Counting the bound states of the short-range Ewald potential

In the continuum in three dimensions, H = −∇² + V(r) (ħ = 1, mass ½), with V(r) = −400 erfc(r)/r. For E = 0, −300 and −1000, limit the number N(ℓ) of levels below E with angular momentum ℓ, and the total Σ(2ℓ + 1)N(ℓ).

Limits and their constants are rounded outwards to the digits shown (lower ones down, upper ones up), before being turned into whole counts. The tables' limits and the percentages come from the printed numbers.

In t = ln r, N(ℓ) counts the levels of −d²/dt² − q below −λ², where λ = ℓ + ½ and q = r²(E − V). At E = 0, q = 400r erfc(r), which peaks at r ≈ 0.53. As q ≤ 96.16 ≤ 10.5², only ℓ ≤ 9 can count (Hardy). Each nodal interval needs its own share of ∫q₊^p dt, where q₊ = max(q, 0) (Bargmann for p = 1, otherwise Glaser–Martin–Grosse–Thirring):
∫q₊ dt ≈ 225.68, times 1/2, gives N ≤ 112.9/λ
∫q₊² dt ≈ 14535, times 3/16, gives N ≤ 2726/λ³
∫q₊⁴ dt ≈ 9.2263×10⁷, times 945/8192, gives N ≤ 10650000/λ⁷
∫√q₊ dt ≈ 35.713, times 2/π, gives N ≤ 22.74, as V is monotonic (Calogero–Cohn)
Solvable wells in t, with y ∝ r^b, give both limits. Morse's c + A(2y − y²) has ⌈(√A − √(λ² − c))/|b| − ½⌉ levels. Pöschl and Teller's c + Ay/(1 + y)² has ⌈(√(A + b²/4) − 2√(λ² − c))/b − ½⌉ levels. A negative count means none. Interval arithmetic proves:
(a) Aimed at ℓ = 6, y = √(r/0.53) allows q ≥ −117.85 + 210(2y − y²), so N ≥ ⌈28.482 − 2√(λ² + 117.85)⌉.
(b) Aimed at ℓ = 0, y = r/0.53 allows q ≥ 96(2y − y²), so N ≥ ⌈9.297 − λ⌉.
(c) Aimed at ℓ = 6, y = (r/0.47)² allows q ≤ 23.87 + 312y/(1 + y)², so N ≤ ⌈8.346 − √(λ² − 23.87)⌉ for λ² > 23.87.
(d) Aimed at ℓ = 0, y = (r/0.34)^(5/4) allows q ≤ 0.11 + 440y/(1 + y)², so N ≤ ⌈16.289 − 8√(λ² − 0.11)/5⌉.
The table has the three integral limits that depend on λ, which are to be rounded down, and the lettered ones, which are to be rounded up. Then come the range that all the limits prove, Calogero and Cohn's included, and the true N from a validated node count.
ℓ | p=1 | p=2 | p=4 | (a) | (b) | (c) | (d) | proved | N
0 | 225.8 | 21900 | 1370000000 | 6.74 | 8.79 | none | 15.70 | 9–16 | 11
1 | 75.3 | 808 | 624000 | 6.56 | 7.79 | none | 13.95 | 8–14 | 10
2 | 45.2 | 175 | 17500 | 6.20 | 6.79 | none | 12.33 | 7–13 | 9
3 | 32.3 | 63.6 | 1660 | 5.66 | 5.79 | none | 10.72 | 6–11 | 7
4 | 25.1 | 29.92 | 286 | 4.97 | 4.79 | none | 9.11 | 5–10 | 6
5 | 20.6 | 16.4 | 69.96 | 4.14 | 3.79 | 5.83 | 7.51 | 5–6 | 5
6 | 17.4 | 9.93 | 21.8 | 3.17 | 2.79 | 4.06 | 5.91 | 4–5 | 4
7 | 15.1 | 6.47 | 7.98 | 2.09 | 1.79 | 2.66 | 4.31 | 3 | 3
8 | 13.3 | 4.44 | 3.33 | 0.90 | 0.79 | 1.40 | 2.70 | 1–2 | 2
9 | 11.9 | 3.18 | 1.53 | −0.37 | −0.21 | 0.20 | 1.10 | 0–1 | 0
The total, 375, is bracketed by 9 + 24 + 35 + 42 + 45 + 55 + 52 + 45 + 17 = 324 and 16 + 42 + 65 + 77 + 90 + 66 + 65 + 45 + 34 + 19 = 519. For ℓ ≤ 9, Bargmann alone allows 2220, and all the integrals 1003. Numerically, as λ rises from ½, N drops at λ ≈ 0.851, 1.725, 2.590, 3.449, 4.304, 5.155, 6.003, 6.850, 7.696, 8.542 and 9.388. These have Σλ ≈ 56.553 and Σλ³ ≈ 2725.1, which are 50% and 99.97% of their Lieb–Thirring limits, 112.9 and 2726.

At E = −300, q = 400r erfc(r) − 300r², which peaks at r ≈ 0.27 and vanishes at 0.565. As q ≤ 54.03 ≤ 7.5², only ℓ ≤ 6 can count. The integrals are about 109.68, 3961.6, 7943100 and 23.353, so N ≤ 54.84/λ, 742.8/λ³, 916300/λ⁷ and 14.87.
(a) Aimed at ℓ = 0, y = r/0.27 allows q ≥ 52(2y − y²), so N ≥ ⌈6.711 − λ⌉.
(b) Aimed at ℓ = 4, y = (r/0.22)^(5/2) allows q ≤ 14.19 + 200y/(1 + y)², so N ≤ ⌈5.179 − 4√(λ² − 14.19)/5⌉ for λ² > 14.19.
(c) Aimed at ℓ = 0, y = (r/0.27)^(3/4) allows q ≤ 0.04 + 54(2y − y²), so N ≤ ⌈9.298 − 4√(λ² − 0.04)/3⌉.
ℓ | p=1 | p=2 | p=4 | (a) | (b) | (c) | proved | N
0 | 109.7 | 5950 | 118000000 | 6.21 | none | 8.69 | 7–9 | 7
1 | 36.6 | 221 | 53700 | 5.21 | none | 7.32 | 6–8 | 6
2 | 21.94 | 47.6 | 1510 | 4.21 | none | 5.98 | 5–6 | 5
3 | 15.7 | 17.4 | 143 | 3.21 | none | 4.64 | 4–5 | 4
4 | 12.2 | 8.16 | 24.6 | 2.21 | 3.21 | 3.31 | 3–4 | 3
5 | 9.98 | 4.47 | 6.02 | 1.21 | 1.98 | 1.97 | 2 | 2
6 | 8.44 | 2.71 | 1.87 | 0.21 | 0.95 | 0.64 | 1 | 1
The total, 140, is bracketed by 7 + 18 + 25 + 28 + 27 + 22 + 13 = 140 and 9 + 24 + 30 + 35 + 36 + 22 + 13 = 169.

At E = −1000, q = 200r(2 erfc(r) − 5r), which peaks at r ≈ 0.14 and vanishes at 0.278. As q ≤ 27.62 ≤ 5.5², only ℓ ≤ 4 can count. The integrals are about 55.338, 1019.2, 533080 and 16.533, so N ≤ 27.67/λ, 191.1/λ³, 61500/λ⁷ and 10.53.
(a) Aimed at ℓ = 3, y = r/0.14 allows q ≥ −1.51 + 29(2y − y²), so N ≥ ⌈4.885 − √(λ² + 1.51)⌉.
(b) Aimed at ℓ = 0, y = r/0.13 allows q ≥ 26(2y − y²), so N ≥ ⌈4.599 − λ⌉.
(c) Aimed at ℓ = 3, y = r/0.16 allows q ≤ 4.05 + 25(2y − y²), so N ≤ ⌈4.500 − √(λ² − 4.05)⌉ for λ² > 4.05.
(d) Aimed at ℓ = 0, y = r/0.21 allows q ≤ 0.05 + 41(2y − y²), so N ≤ ⌈5.904 − √(λ² − 0.05)⌉.
ℓ | p=1 | p=2 | p=4 | (a) | (b) | (c) | (d) | proved | N
0 | 55.4 | 1530 | 7880000 | 3.55 | 4.09 | none | 5.46 | 5–6 | 5
1 | 18.5 | 56.7 | 3600 | 2.94 | 3.09 | none | 4.43 | 4–5 | 4
2 | 11.1 | 12.3 | 101 | 2.09 | 2.09 | 3.02 | 3.42 | 3–4 | 3
3 | 7.91 | 4.46 | 9.56 | 1.17 | 1.09 | 1.64 | 2.42 | 2 | 2
4 | 6.15 | 2.10 | 1.65 | 0.22 | 0.09 | 0.48 | 1.41 | 1 | 1
The total, 55, is bracketed by 5 + 12 + 15 + 14 + 9 = 55 and 6 + 15 + 20 + 14 + 9 = 64.